Bounds on He₄⁶⁺ (T shape, R = 1.25 bohr) carried over from other molecules

Two electrons move in the continuum around fixed nuclei: He(2), He(3) and He(4) are each a distance R from He(1), with He(2) and He(3) opposite and He(4) at right angles to them, where R = 1.25. In atomic units Ĥ = h₁ + h₂ + 1/r₁₂, with h = −∇²/2 − 2/r_He(1) − 2/r_He(2) − 2/r_He(3) − 2/r_He(4). Energies omit the nuclear repulsion, 3·4/1.25 + 2·4/1.768 + 4/2.5 ≈ 15.725. The point group is C2v, with He(1) at (0, 0, −0.31), He(2) at (0, 1.25, −0.31), He(3) at (0, −1.25, −0.31) and He(4) at (0, 0, 0.94). How well do certified results for other charges and sizes bound the energy E of its lowest singlet and triplet, with no new integral?

Bounds are rounded outwards (lower ones down, upper ones up), with L/κ and its weighted sum rounded down and the cost of missing charge up. Percentages come from the printed numbers.

Let another molecule have the certified lower bound L, and fit on some of these centres when enlarged κ times. Scaling gives κT − ΣZ/r + 1/r₁₂ ≥ L/κ with its charges Z, where T is the kinetic energy. Averaging over equivalent placings shares those charges out. From a library of solved molecules of comparable charge and size, a linear program picks some, with weights w that use no more repulsion than Ĥ has (Σw ≤ 1), and leave a share t = 1 − Σwκ ≥ 0 of T. If charges totalling z are missing once w is rounded down, they and tT are bounded like a hydrogenic atom, which costs z²/t for singlets and 5z²/(8t) for triplets. Then E is at least Σ wL/κ less that cost. Each row names a molecule, its charges and the centres that it is put on, and κ is the first two centres' distance here over that in the molecule (rounded up if irrational).

singlets of diatomics | L | κ | Z at He(1) | Z at He(2) | Z at He(4) | L/κ | w
Li₂⁴⁺ (3, 3) on He(1), He(4) | −11.539 | 1.25/2 = 0.625 | 3 | 0 | 3 | −18.463 | 4/31
Li₂⁴⁺ (3, 3) on He(2), He(3) | −10.670 | 2.5/3 = 5/6 | 0 | 3 | 0 | −12.804 | 6/31
Be₂⁶⁺ (4, 4) on He(2), He(3) | −18.805 | 2.5/2.5 = 1 | 0 | 4 | 0 | −18.805 | 11/31
B₂⁸⁺ (5, 5) on He(1), He(4) | −34.558 | 1.25/1 = 1.25 | 5 | 0 | 5 | −27.647 | 10/31
weighted sum |  | 1 | 2 | 2 | 2 | −20.4517 | 1

No charge is missing, so E ≥ −20.4517.

singlets of up to three centres | L | κ | Z at He(1) | Z at He(2) | Z at He(4) | L/κ | w
He₃⁴⁺ (2, 2, 2) on He(2), He(1), He(4) | −7.594 | 1.25/2 = 0.625 | 2 | 1 | 2 | −12.151 | 0.439
Li₃⁷⁺ (3, 3, 3) on He(2), He(4), He(3) | −16.408 | 1.767767/1.5 ≈ 1.17852 | 0 | 3 | 3 | −13.923 | 0.222
Be₃¹⁰⁺ (4, 4, 4) on He(2), He(1), He(4) | −36.390 | 1.25/0.8 = 1.5625 | 4 | 2 | 4 | −23.290 | 0.113
He₃⁴⁺ (2, 2, 2) on He(2), He(1), He(3) | −9.624 | 1.25/1.25 = 1 | 2 | 2 | 0 | −9.624 | 0.116
Be₃¹⁰⁺ (4, 4, 4) on He(2), He(1), He(3) | −34.876 | 1.25/0.8 = 1.5625 | 4 | 4 | 0 | −22.321 | 0.108
weighted sum |  | 0.99731894 | 1.994 | 1.995 | 1.996 | −14.5841 | 0.998

With z = 0.006 + 2·0.005 + 0.004 and t = 0.00268106, E ≥ −14.5841 − 0.1492 = −14.7333.

singlets of up to four centres | L | κ | Z at He(1) | Z at He(2) | Z at He(4) | L/κ | w
Be₃¹⁰⁺ (4, 4, 4) on He(2), He(1), He(4) | −27.909 | 1.25/1.25 = 1 | 4 | 2 | 4 | −27.909 | 0.2
He₃H⁵⁺ (1, 2, 2, 2) on He(1), He(2), He(3), He(4) | −10.192 | 1.25/1.25 = 1 | 1 | 2 | 2 | −10.192 | 0.4
He₃H⁵⁺ (2, 2, 2, 1) on He(1), He(2), He(3), He(4) | −11.121 | 1.25/1.25 = 1 | 2 | 2 | 1 | −11.121 | 0.4
weighted sum |  | 1 | 2 | 2 | 2 | −14.1070 | 1

No charge is missing, so E ≥ −14.1070. From above, the library's best singlet trial function for this shape, that of He₃H⁵⁺ (2, 2, 2, 1) on He(1), He(2), He(3), He(4), with κ = 1, has T ≤ 3.806, 1/r₁₂ ≤ 0.982 and Σ1/r ≥ 3.371 at He(1), 1.894 at He(2)/He(3) and 1.584 at He(4), so E ≤ 3.806 + (0.982 − 2·3.371 − 4·1.894 − 2·1.584) ≤ −12.698.

triplets of diatomics | L | κ | Z at He(1) | Z at He(2) | Z at He(4) | L/κ | w
Be₂⁶⁺ (4, 4) on He(2), He(3) | −18.805 | 2.5/2.5 = 1 | 0 | 4 | 0 | −18.805 | 0.5
B₂⁸⁺ (5, 5) on He(1), He(4) | −34.001 | 1.25/1 = 1.25 | 5 | 0 | 5 | −27.201 | 0.4
weighted sum |  | 1 | 2 | 2 | 2 | −20.2829 | 0.9

No charge is missing, so E ≥ −20.2829.

triplets of up to three centres | L | κ | Z at He(1) | Z at He(2) | Z at He(4) | L/κ | w
He₃⁴⁺ (2, 2, 2) on He(2), He(1), He(4) | −7.376 | 1.25/2 = 0.625 | 2 | 1 | 2 | −11.802 | 0.202
LiHe₂⁵⁺ (2, 3, 2) on He(2), He(1), He(4) | −13.471 | 1.25/1 = 1.25 | 3 | 1 | 2 | −10.777 | 0.196
Be₃¹⁰⁺ (4, 4, 4) on He(2), He(1), He(4) | −34.012 | 1.25/0.8 = 1.5625 | 4 | 2 | 4 | −21.768 | 0.101
Be₃¹⁰⁺ (4, 4, 4) on He(2), He(4), He(3) | −27.379 | 1.767767/1.25 ≈ 1.41422 | 0 | 4 | 4 | −19.360 | 0.199
He₃⁴⁺ (2, 2, 2) on He(2), He(1), He(3) | −7.153 | 1.25/2 = 0.625 | 2 | 2 | 0 | −11.445 | 0.3
weighted sum |  | 0.99799228 | 1.996 | 1.996 | 1.996 | −13.9811 | 0.998

With z = 0.004 + 2·0.004 + 0.004 and t = 0.00200772, E ≥ −13.9811 − 0.0797 = −14.0608.

triplets of up to four centres | L | κ | Z at He(1) | Z at He(2) | Z at He(4) | L/κ | w
LiHe₂H⁶⁺ (1, 2, 2, 3) on He(1), He(2), He(3), He(4) | −12.626 | 1.25/1.25 = 1 | 1 | 2 | 3 | −12.626 | 0.5
LiHe₂H⁶⁺ (3, 2, 2, 1) on He(1), He(2), He(3), He(4) | −13.563 | 1.25/1.25 = 1 | 3 | 2 | 1 | −13.563 | 0.5
weighted sum |  | 1 | 2 | 2 | 2 | −13.0945 | 1

No charge is missing, so E ≥ −13.0945. From above, the library's best triplet trial function for this shape, that of He₃H⁵⁺ (2, 2, 2, 1) on He(1), He(2), He(3), He(4), with κ = 1, has T ≤ 4.578, 1/r₁₂ ≤ 0.622 and Σ1/r ≥ 2.627 at He(1), 2.233 at He(2)/He(3) and 1.390 at He(4), so E ≤ 4.578 + (0.622 − 2·2.627 − 4·2.233 − 2·1.390) ≤ −11.766.

Solving this system directly shows the losses. In brackets is each bound's distance from the direct upper bound, relative to the ionization energy (the ion's ground energy, from a separate trial function, less this level's upper bound: −7.003 + 12.905 = 5.902 for ¹A₁, −7.003 + 11.868 = 4.865 for ³B₂):

spin | direct enclosure | direct, without electron repulsion | carried lower bounds | carried upper bound
singlet | [−12.905657, −12.905543] | −14.010 (19%) | −20.4517 (128%), −14.7333 (31%), −14.1070 (20%) | −12.698 (3.5%)
triplet | [−11.8681532, −11.8680599] | −12.539 (14%) | −20.2829 (173%), −14.0608 (45%), −13.0945 (25%) | −11.766 (2.1%)